A Peierls distortion of the Hubbard model on a branched chain with eight sites per cell at n = 1

Spin-½ electrons move on an infinite one-dimensional lattice with sites A, B, C, D, E, F, G and L in each cell. Each cell's bonds, with the far end's cell offset in brackets, are of two types:
  α: A–B, B–C, E–F, F–G
  β: B–D, B–L, F–L, F–D(1)
Coordination numbers are 1 for A, C, E and G, 4 for B and F, and 2 for D and L.

  H = −Σ_bonds t T_ij + Σ_sites (U/2) q_i²,

with T_ij = Σ_σ (c†_iσ c_jσ + h.c.) and q_i = n_i − 1. Here t = 1 and U = 4. There is n = 1 electron per site, and e is the ground-state energy per site. A static distortion multiplies t by 1 + u on B–D and F–D(1), and by 1 − u on B–L and F–L, at an elastic cost Ku² per site, with |u| ≤ 1. For which K does the minimum of Φ = e(u) + Ku² provably lie at u ≠ 0, and where?

Bounds on e, Φ and |u| are rounded outwards (lower ones down, upper ones up), and the limits on K down. Gaps come from the printed numbers.

Lower bounds come from Anderson's argument. In a symmetry-averaged state equivalent terms have equal means, so one cell of H has the same mean as any cluster operator h with the same total coefficient for each type of term. That mean is at least the lowest level of h over all particle numbers. The equivalent sites are A ~ C ~ E ~ G, B ~ F and D ~ L. At u ≠ 0 only the symmetries that keep the distortion count, so some types split. The coefficients are optimized on the sites A0 B0 D0 L0, and then on A0 B0 E0 F0 G0 L0 B1 D1, there with T_ij and S_i·S_j allowed on further pairs (S_i the spin at i), in 11 s a point. Sites are named by position, so B1 is site B of cell 1. Upper bounds are from matrix-product states of bond dimension up to 56. The gap between the two is given relative to the energy 0.4955 that the undistorted trial state gains over uncorrelated sites, filled at random so as to minimize just the on-site terms. These have energy 0.

At u = 0, with sites numbered from 1 as listed, the coefficients on four sites round to
  h = −4 T_12 − 4(T_23 + T_24)/2 + 8 q_1² + 4 q_2² + 4(q_3² + q_4²)/2.
With 0, 1, 2, … electrons the lowest levels are about 16.00, 5.26, −1.66, −3.77, −5.365, −3.77, −1.66, 5.26, 16.00. The proved minimum gives e ≥ −5.3646/8 ≥ −0.6706.

At u = 0.5, the coefficients on four sites round to
  h = −4 T_12 − 3 T_23 − T_24 + 8 q_1² + 4 q_2² + 2 q_3² + 2 q_4².
The levels are about 16.00, 5.18, −1.98, −4.09, −5.839, −4.09, −1.98, 5.18, 16.00. The proved minimum gives e ≥ −5.8386/8 ≥ −0.7299.

The table's other lower bounds, including all those on 8 sites, come from separate certificates that are not shown. Unless stated otherwise, what follows uses the better lower bound in each row.
u | lower bound, 4 sites | lower bound, 8 sites | upper bound | gap
0 | −0.6706 | −0.5049 | −0.4955 | 1.9%
0.1 | −0.6730 | −0.5091 | – | –
0.2 | −0.6803 | −0.5168 | −0.5039 | 2.6%
0.3 | −0.6923 | −0.5284 | −0.5142 | 2.9%
0.4 | −0.7089 | −0.5438 | −0.5282 | 3.1%
0.5 | −0.7299 | −0.5625 | −0.5454 | 3.5%
0.6 | −0.7550 | −0.5842 | −0.5658 | 3.7%
0.8 | −0.8163 | −0.6354 | −0.6142 | 4.3%
1 | −0.8903 | −0.6952 | – | –

The lattice distorts if some trial state has Φ below the lower bound at u = 0:
  u = 0.2: −0.5039 is too high
  u = 0.3: (−0.5049 + 0.5142)/0.3² proves it for K < 0.103
  u = 0.4: (−0.5049 + 0.5282)/0.4² proves it for K < 0.145
  u = 0.5: (−0.5049 + 0.5454)/0.5² proves it for K < 0.162
  u = 0.6: (−0.5049 + 0.5658)/0.6² proves it for K < 0.169
  u = 0.8: (−0.5049 + 0.6142)/0.8² proves it for K < 0.170
So u ≠ 0 for every K < 0.170. The bound from four sites would prove nothing. If the trial energy at u = 0 were exact, the limit would be 0.210.

A symmetry reverses u, and e is concave in u since H is linear in it. So between grid points e lies above the chords of the lower bounds. At K = 0.14 the best trial state has Φ ≤ −0.6142 + 0.14 × 0.8² ≤ −0.5246.
range of u | slope of the chord | Φ is at least | verdict
0 to 0.1 | −0.042 | −0.5077 | excluded
0.1 to 0.2 | −0.077 | −0.5112 | excluded
0.2 to 0.3 | −0.116 | −0.5158 | excluded
0.3 to 0.4 | −0.154 | −0.5214 | excluded
0.4 to 0.5 | −0.187 | −0.5275 | possible
0.5 to 0.6 | −0.217 | −0.5338 | possible
0.6 to 0.8 | −0.256 | −0.5458 | possible
0.8 to 1 | −0.299 | −0.5552 | possible
Solving for the crossings, and rounding outwards, leaves 0.44 ≤ |u| ≤ 1.

At K = 0.094, u = 0.8 gives Φ ≤ −0.5540, which leaves 0.62 ≤ |u| ≤ 1. At K = 0.3, u = 0 gives Φ ≤ −0.4955, which leaves |u| ≤ 0.41. At K = 0.9, u = 0 gives Φ ≤ −0.4955, which leaves |u| ≤ 0.14.